Temple and Schur bounds for Cu₆ as a sawtooth ring of 3 triangles

All 6 sites are Cu²⁺ (s = 1/2). H = Σ J Sᵢ·Sⱼ over 9 bonds (model values, cm⁻¹):
J = 40 on 1–2, 2–3, 3–4, 4–5, 5–6
J = 30 on 1–6
J = −24 on 1–5
J = −20 on 1–3, 3–5
Bound E(S), the lowest energy of total spin S, and find the ground state's spin.

Bounds are rounded outwards (lower ones down, upper ones up), and the squared elements w and the terms of Schur's sum are rounded up. Errors and differences come from the printed numbers.

With S(…) summing spins, H is H₀ = −20 S₁·S₃ + 40 S(1,3)·S₂ + 40 S(4,6)·S₅ plus V = −24 S₁·S₅ + 30 S₁·S₆ + 40 S₃·S₄ − 20 S₃·S₅. If S(1,3), S(1,2,3), S(4,6) and S(4,5,6) have spins a, b, c and d, H₀ has Kambe's levels ε = −30 a(a+1) + 20 b(b+1) − 20 c(c+1) + 20 d(d+1) − 15. Piece by piece,
  −24 S₁·S₅ ≥ −24×(1/2)×(1/2) = −6
  30 S₁·S₆ ≥ −30×(1/2)×(1/2 + 1) = −22.5
  40 S₃·S₄ ≥ −40×(1/2)×(1/2 + 1) = −30
  −20 S₃·S₅ ≥ −20×(1/2)×(1/2) = −5
So V ≥ −6 − 22.5 − 30 − 5 = −63.5.

By Weyl, a sector's nth level is at least its nth ε − 63.5; ρ is this bound for n = 2. Its first Kambe state has ⟨H⟩ = η ≥ E, where each bond of V adds J × projection factors × the dot product of the groups it joins. V's squared elements w to other states follow from 6j symbols, and only nonzero ones are listed. Temple gives E ≥ η − Σw/(ρ − η) if η < ρ. The Schur complement gives E ≥ L if L < ρ and Σ w/(ε − 63.5 − L) ≤ η − L.

S = 0, 5 multiplets: (a, b, c, d) = (1, 1/2, 1, 1/2) at ε = −85, (1, 1/2, 0, 1/2) at −45, (0, 1/2, 1, 1/2) at −25, (0, 1/2, 0, 1/2) at 15, …
  η = −85 − 24×(2/3)×(−1/3)×(−3/4) + 30×(2/3)×(2/3)×(−3/4) + 40×(2/3)×(2/3)×(−3/4) − 20×(2/3)×(−1/3)×(−3/4) = −347/3, between −115.667 and −115.666, and ρ = −108.5.
  To (1, 1/2, 0, 1/2) at −45: w = (30 − 40)²×1/12 < 8.334
  To (0, 1/2, 1, 1/2) at −25: w = (−24 − 2×30 + 2×40 + 20)²×1/48 < 5.334
  To (0, 1/2, 0, 1/2) at 15: w = (30 + 40)²×1/16 = 306.25
  To (1, 3/2, 1, 3/2) at 35: w = (−2×24 − 30 − 40 − 2×20)²×1/72 < 346.8
  Temple: E ≥ −115.667 − 666.718/7.166 ≥ −208.71, worse than Weyl's −148.5.
  Schur: L = −124.04 works, as 8.334/15.54 + 5.334/35.54 + 306.25/75.54 + 346.8/95.54 ≤ 0.537 + 0.151 + 4.055 + 3.63 = 8.373 ≤ 8.373.

S = 1, 9 multiplets: (a, b, c, d) = (1, 1/2, 1, 1/2) at ε = −85, (1, 1/2, 0, 1/2) at −45, (0, 1/2, 1, 1/2) at −25, (1, 1/2, 1, 3/2) at −25, …
  η = −85 − 24×(2/3)×(−1/3)×(1/4) + 30×(2/3)×(2/3)×(1/4) + 40×(2/3)×(2/3)×(1/4) − 20×(2/3)×(−1/3)×(1/4) = −673/9, between −74.778 and −74.777, and ρ = −108.5.
  To (1, 1/2, 0, 1/2) at −45: w = (30 − 40)²×1/108 < 0.926
  To (0, 1/2, 1, 1/2) at −25: w = (−24 − 2×30 + 2×40 + 20)²×1/432 < 0.5926
  To (1, 1/2, 1, 3/2) at −25: w = (−2×24 − 30 − 40 − 2×20)²×2/81 < 616.4
  To (1, 3/2, 1, 1/2) at −25: w = (−24 − 2×30 − 2×40 − 20)²×1/162 < 209
  To (0, 1/2, 0, 1/2) at 15: w = (30 + 40)²×1/144 < 34.03
  To (1, 3/2, 0, 1/2) at 15: w = (30 − 40)²×1/54 < 1.852
  To (0, 1/2, 1, 3/2) at 35: w = (−2×24 − 30 + 40 + 2×20)²×1/54 < 0.07408
  To (1, 3/2, 1, 3/2) at 35: w = (−2×24 − 30 − 40 − 2×20)²×5/648 < 192.7
  Temple fails, as η ≥ ρ.
  Schur: L = −112.42 works, as 0.926/3.92 + 0.5926/23.92 + 616.4/23.92 + 209/23.92 + 34.03/63.92 + 1.852/63.92 + 0.07408/83.92 + 192.7/83.92 ≤ 0.237 + 0.025 + 25.77 + 8.738 + 0.533 + 0.029 + 0.001 + 2.297 = 37.63 ≤ 37.642.

S = 2, 5 multiplets: (a, b, c, d) = (1, 1/2, 1, 3/2) at ε = −25, (1, 3/2, 1, 1/2) at −25, (1, 3/2, 0, 1/2) at 15, (0, 1/2, 1, 3/2) at 35, …
  η = −25 − 24×(2/3)×(1/3)×(3/4) + 30×(2/3)×(1/3)×(3/4) + 40×(2/3)×(1/3)×(3/4) − 20×(2/3)×(1/3)×(3/4) = −62/3, between −20.667 and −20.666. The lowest ε is degenerate, so Weyl's E ≥ −88.5 stands.

Diagonalization certifies −121.441 ≤ E(0) ≤ −121.440. Errors from that upper end, relative to η − E ≈ −115.666 + 121.44 = 5.774, with Schur and Ritz keeping the lowest Kambe states exactly:
  Weyl: ≥ −148.5 (469%)
  Temple: ≥ −208.71 (1511%)
  1 state: ≥ −124.04 (45%), ≤ −115.666 (100%)
  2 states: ≥ −123.71 (39%), ≤ −115.75 (98.5%)
  3 states: ≥ −123.56 (37%), ≤ −115.84 (97.0%)
  4 states: ≥ −123.27 (32%), ≤ −118.16 (57%)
Second-order perturbation theory, −115.666 − 8.334/40 − 5.334/60 − 306.25/100 − 346.8/120 ≈ −121.92, is too low by 8.3% of η − E.

For other spins Weyl gives E(3) ≥ −28.5 from (1, 3/2, 1, 3/2). So S = 0 is lowest, by between −112.42 + 121.44 = 9.02 and −74.777 + 121.441 = 46.664 cm⁻¹.